Which solvable potential comes closest to a flat-bottomed well in five dimensions?

In the continuum in five dimensions, H = −∇² + V(r) (ħ = 1, mass ½), with V(r) = −200e^(−r⁴). With n radial nodes, bound the levels (n = 0, ℓ = 0), (n = 0, ℓ = 1), (n = 1, ℓ = 1) and (n = 2, ℓ = 0) by pointwise comparison with solvable potentials. Errors, in brackets, are relative to the binding energy.

Bounds are rounded outwards (lower ones down, upper ones up). Errors and the gap come from the printed numbers.

Let U be V plus the centrifugal term. If U − W ≥ c everywhere, min–max puts each level above c plus W's level, and U − W ≤ c puts it below. Each c is proved in interval arithmetic, for rounded parameters. Only some of the forms tried are listed. On each side the last is the best, leaving aside any that barely improves on a simpler one. Errors are measured from the middle of the node count's interval.

For n = 0, ℓ = 0, U = −200e^(−r⁴) + 2/r², and a validated node count gives −159.62 < E < −159.61.
- The Coulomb form, W = s(s − 1)/r² − b/r, has the level −b²/(2n + 2s)². With s = 2 and b = 17.3: W = 2/r² − 17.3/r and U − W ≥ −153.7, tightest at r ≈ 0.47. Adding −(17.3/4)² ≈ −18.7 gives E ≥ −173 (8.4%).
- The Morse form, W = α²b²(e^(−2α(r − s)) − 2e^(−α(r − s))), has the level −α²(b − n − ½)² if b > n + ½, on the whole line, which only lowers it. With α = 1.7, s = 0.408 and b = 7.85: W = 178.089025[e^(−3.4(r − 0.408)) − 2e^(−1.7(r − 0.408))] and U − W ≥ −6.05, tightest at r ≈ 0.25 and 0.57. Adding −(1.7·7.35)² ≈ −156.13 gives E ≥ −162.2 (1.6%).
- From below, the search found no gain from moving s away from 2 in the Coulomb form.
- The oscillator form, W = s(s − 1)/r² + b²r², has the level b(4n + 2s + 1). With s = 2 and b = 11.3: W = 2/r² + 127.69r² and U − W ≤ −200, tightest at r ≈ 0 and 1.1. Adding 11.3·5 ≈ 56.5 gives E ≤ −143 (10%).
- Pseudoharmonic, with s = 2.65 and b = 12.7: W = 4.3725/r² + 161.29r² and U − W ≤ −235.55, tightest at r ≈ 0.39. Adding 12.7·6.3 ≈ 80.01 gives E ≤ −155.5 (2.6%).
- The trigonometric Rosen–Morse form, W = s(s − 1)α²/sin²(αr) − bα cot(αr), has the level −b²/(2n + 2s)² + α²(n + s)² inside a wall at π/α. With α = 3, s = 2.46 and b = 8.05: W = 32.3244/sin²(3r) − 24.15 cot(3r) and U − W ≤ −209.63, tightest at r ≈ 0.31 and 0.64. Adding 7.38² − (8.05/4.92)² ≈ 51.79 gives E ≤ −157.8 (1.1%).
The gap is 2.8%. This is how far the two best curves lie from U:
r | 0.2 | 0.32 | 0.46 | 0.62 | 0.78
probability inside r | 2% | 15% | 49% | 85% | 98%
Morse, below | 2.41 | 1.12 | 1.07 | 0.51 | 10.18
trigonometric Rosen–Morse, above | 6.14 | 0.01 | 1.03 | 0.07 | 11.21

For n = 0, ℓ = 1, U = −200e^(−r⁴) + 6/r², and a validated node count gives −138.93 < E < −138.92.
- Coulomb, with s = 3 and b = 33.6: W = 6/r² − 33.6/r and U − W ≥ −121.5, tightest at r ≈ 0.54. Adding −(33.6/6)² ≈ −31.4 gives E ≥ −153 (10%).
- Morse, with α = 1.9, s = 0.494 and b = 6.74: W = 163.993636[e^(−3.8(r − 0.494)) − 2e^(−1.9(r − 0.494))] and U − W ≥ −0.51, tightest at r ≈ 0.32 and 0.59. Adding −(1.9·6.24)² ≈ −140.56 gives E ≥ −141.1 (1.6%).
- Kratzer, with s = 11.1 and b = 440: W = 112.11/r² − 440/r and U − W ≤ 268, tightest at r ≈ 0.51 and 1.2. Adding −(440/22.2)² ≈ −392.8 gives E ≤ −124 (11%).
- Pseudoharmonic, with s = 3.68 and b = 13: W = 9.8624/r² + 169r² and U − W ≤ −245.25, tightest at r ≈ 0.46 and 0.93. Adding 13·8.36 ≈ 108.68 gives E ≤ −136.5 (1.7%).
- Trigonometric Rosen–Morse, with α = 2.5, s = 3.8 and b = 18.3: W = 66.5/sin²(2.5r) − 45.75 cot(2.5r) and U − W ≤ −221.97, tightest at r ≈ 0.41 and 0.70. Adding 9.5² − (18.3/7.6)² ≈ 84.45 gives E ≤ −137.5 (1.0%).

For n = 1, ℓ = 1, U = −200e^(−r⁴) + 6/r², and a validated node count gives −88.78 < E < −88.77.
- Coulomb, with s = 3 and b = 53.2: W = 6/r² − 53.2/r and U − W ≥ −87.03, tightest at r ≈ 0.60. Adding −(53.2/8)² ≈ −44.22 gives E ≥ −131.3 (48%).
- Morse, with α = 2.2, s = 0.472 and b = 5.95: W = 171.3481[e^(−4.4(r − 0.472)) − 2e^(−2.2(r − 0.472))] and U − W ≥ −0.38, tightest at r ≈ 0.24, 0.70 and ∞. Adding −(2.2·4.45)² ≈ −95.84 gives E ≥ −96.3 (8.5%).
- Oscillator, with s = 3 and b = 11.3: W = 6/r² + 127.69r² and U − W ≤ −200, tightest at r ≈ 0 and 1.1. Adding 11.3·11 ≈ 124.30 gives E ≤ −75.7 (15%).
- Trigonometric Rosen–Morse, with α = 2.3, s = 3.86 and b = 26.1: W = 58.399484/sin²(2.3r) − 60.03 cot(2.3r) and U − W ≤ −202.45, tightest at r ≈ 0.33 and 0.83. Adding 11.178² − (26.1/9.72)² ≈ 117.74 gives E ≤ −84.7 (4.6%).
- Pseudoharmonic, with s = 3.45 and b = 12.7: W = 8.4525/r² + 161.29r² and U − W ≤ −236.07, tightest at r ≈ 0.40. Adding 12.7·11.9 ≈ 151.13 gives E ≤ −84.9 (4.4%).

For n = 2, ℓ = 0, U = −200e^(−r⁴) + 2/r², and a validated node count gives −62.86 < E < −62.85.
- Morse, with α = 2.2, s = 0.384 and b = 6.5: W = 204.49[e^(−4.4(r − 0.384)) − 2e^(−2.2(r − 0.384))] and U − W ≥ −0.39, tightest at r ≈ 0.16, 0.73 and ∞. Adding −(2.2·4)² ≈ −77.44 gives E ≥ −77.9 (24%).
- Trigonometric Rosen–Morse, with α = 2.3, s = 2.92 and b = 26.6: W = 29.657856/sin²(2.3r) − 61.18 cot(2.3r) and U − W ≤ −172.99, tightest at r ≈ 0.25 and 0.91. Adding 11.316² − (26.6/9.84)² ≈ 120.74 gives E ≤ −52.2 (17%).
- Oscillator, with s = 2 and b = 11.3: W = 2/r² + 127.69r² and U − W ≤ −200, tightest at r ≈ 0 and 1.1. Adding 11.3·13 ≈ 146.90 gives E ≤ −53.1 (16%).
- Pseudoharmonic, with s = 2.2 and b = 12: W = 2.64/r² + 144r² and U − W ≤ −218.16, tightest at r ≈ 0.27 and 1.0. Adding 12·13.4 ≈ 160.80 gives E ≤ −57.3 (8.8%).

By these comparisons, the step from (n = 1, ℓ = 1) up to (n = 2, ℓ = 0) is between 7 and 39, which proves their order.